Temple and Lehmann bounds for a charge with two screening lengths in the s wave

In the continuum in three dimensions, H = −½∇² + V(r) in atomic units, with V(r) = −(4e^(−r) + 10e^(−4r))/r. Bound the lowest level E with ℓ = 0, using N-term polynomials in r times r e^(−12.5r) or in r² times r e^(−50r²) as reduced radial functions. Errors are relative to the binding energy.

Bounds are rounded outwards (lower ones down, upper ones up), and Temple's parameter ρ is rounded down. Errors and the gap come from the printed numbers; errors marked "under" are worst cases, rounded up.

Temple's bound, E ≥ ⟨H⟩ − σ²/(ρ − ⟨H⟩) with σ² = ⟨H²⟩ − ⟨H⟩², follows from (H − E)(H − ρ) ≥ 0. It needs a ρ above ⟨H⟩ and no higher than the rest of this sector's spectrum. Interval arithmetic shows V ≥ 32.879 − 0.066248/sinh²(2.6r) − 34.84 coth(2.6r). That Eckart potential, a constant plus ½[s(s − 1)α²/sinh²(αr) − bα coth(αr)] with α = 2.6, s = 0.98 and b = 26.8, adds ½[−b²/(2n + 2s)² − α²(n + s)²] to that constant for n nodes. It therefore has its second level at 32.879 + ½[−(26.8/3.96)² − 5.148²] ≈ −3.27, so take ρ = −4. For reference, node counting gives −61.5232012 < E < −61.5232010. The tables give the N-term Ritz upper bound, that state's variance and Temple bound, and Lehmann's lower bound. Brackets give errors from the middle of the node count's interval.

For u = r e^(−12.5r), Hu/u = 12.5/r − 78.125 − 4e^(−r)/r − 10e^(−4r)/r. ⟨1/r⟩ = 25/2 = 12.5, ⟨e^(−r)/r⟩ = 15625/1352 ≈ 11.55695 and ⟨e^(−4r)/r⟩ = 15625/1682 ≈ 9.289536, so ⟨H⟩ ≈ −60.9982. The square is 156.25/r² − 1953.125/r + 6103.515625 − 100e^(−r)/r² + 625e^(−r)/r + 16e^(−2r)/r² − 250e^(−4r)/r² + 1562.5e^(−4r)/r + 80e^(−5r)/r² + 100e^(−8r)/r², so ⟨H²⟩ ≈ 48828.13 − 24414.06 + 6103.52 − 30048.08 + 7223.10 + 4629.63 − 67349.14 + 14514.90 + 20833.33 + 23674.24 ≈ 3995.6 and σ² ≈ 274.8. Temple subtracts 274.8/57.00 ≈ 4.821.
With u normalized and ru added, the matrices of 1, H and H² are S ≈ [[1, 0.12], [0.12, 0.0192]], H ≈ [[−60.9982, −6.83756], [−6.83756, −0.573055]] and G ≈ [[3995.56, 598.03], [598.03, 167.447]]. From the unrounded entries, Ritz's equation is λ² + 21.50111λ − 2457.693 ≈ 0. Lehmann's bound, the best Temple bound in the span, is the root below ρ of det(G − ρH − λ(H − ρS)), here λ² − 331.2465λ − 24224.51 ≈ 0.
N | Ritz | its σ² | its Temple bound | Lehmann
1 | −60.99 (0.87%) | 275 | −65.9 (7.1%) | −65.9 (7.1%)
2 | −61.477 (0.075%) | 42.6 | −62.22 (1.1%) | −61.66 (0.22%)
3 | −61.5214 (0.0029%) | 2.68 | −61.568 (0.073%) | −61.5286 (0.0088%)
4 | −61.523104 (0.00016%) | 0.200 | −61.5266 (0.0055%) | −61.52352 (0.00052%)
6 | −61.52320073 (under 8×10⁻⁷%) | 0.00122 | −61.523222 (0.000034%) | −61.5232027 (2.6×10⁻⁶%)
At N = 6 (0.1 s), the Ritz state's innermost 1% of probability carries 86% of σ², and its outermost 1% carries 2%. The node count's ρ = −2.9 would take Lehmann's bound to −61.5232024 (2.1×10⁻⁶%).

For u = r e^(−50r²), Hu/u = 150 − 5000r² − 4e^(−r)/r − 10e^(−4r)/r. ⟨r²⟩ = 3/200 = 0.015, ⟨e^(−r)/r⟩ ≈ 10.3378 and ⟨e^(−4r)/r⟩ ≈ 8.04771, so ⟨H⟩ ≈ −46.8283. The square is 22500 − 1500000r² + 25000000r⁴ − 1200e^(−r)/r + 40000r e^(−r) + 16e^(−2r)/r² − 3000e^(−4r)/r + 100000r e^(−4r) + 80e^(−5r)/r² + 100e^(−8r)/r², so ⟨H²⟩ ≈ 22500.00 − 22500.00 + 9375.00 − 12405.36 + 3956.26 + 2868.66 − 24143.14 + 6751.58 + 12325.54 + 13415.76 ≈ 12144.3 and σ² ≈ 9951.4. Temple subtracts 9951.4/42.828 ≈ 232.4.
Adding r²u gives S ≈ [[1, 0.015], [0.015, 0.000375]], H ≈ [[−46.8283, −0.695784], [−0.695784, 0.00114185]] and G ≈ [[12144.3, 81.0466], [81.0466, 2.95756]]. From the unrounded entries, Ritz's equation is λ² − 29.6983λ − 3583.91 ≈ 0. Lehmann's is λ² + 8.20078λ − 56619.3 ≈ 0.
N | Ritz | its σ² | its Temple bound | Lehmann
1 | −46.8 (24%) | 9950 | −280 (355%) | −280 (355%)
2 | −46.8 (24%) | 10000 | −281 (357%) | −243 (295%)
3 | −54.7 (11%) | 9720 | −247 (301%) | −177 (188%)
4 | −55.1 (10%) | 10200 | −255 (314%) | −168 (173%)
6 | −57.5 (6.5%) | 10300 | −251 (308%) | −142.2 (131%)
8 | −58.7 (4.6%) | 10300 | −247 (301%) | −127.5 (107%)
At N = 8 (2.3 s), the Ritz state's innermost 1% of probability carries 82% of σ², and its outermost 1% carries 1%.

With ρ = −4, the tables give at best −61.5232027 ≤ E ≤ −61.52320073, a gap of 3.2×10⁻⁶%.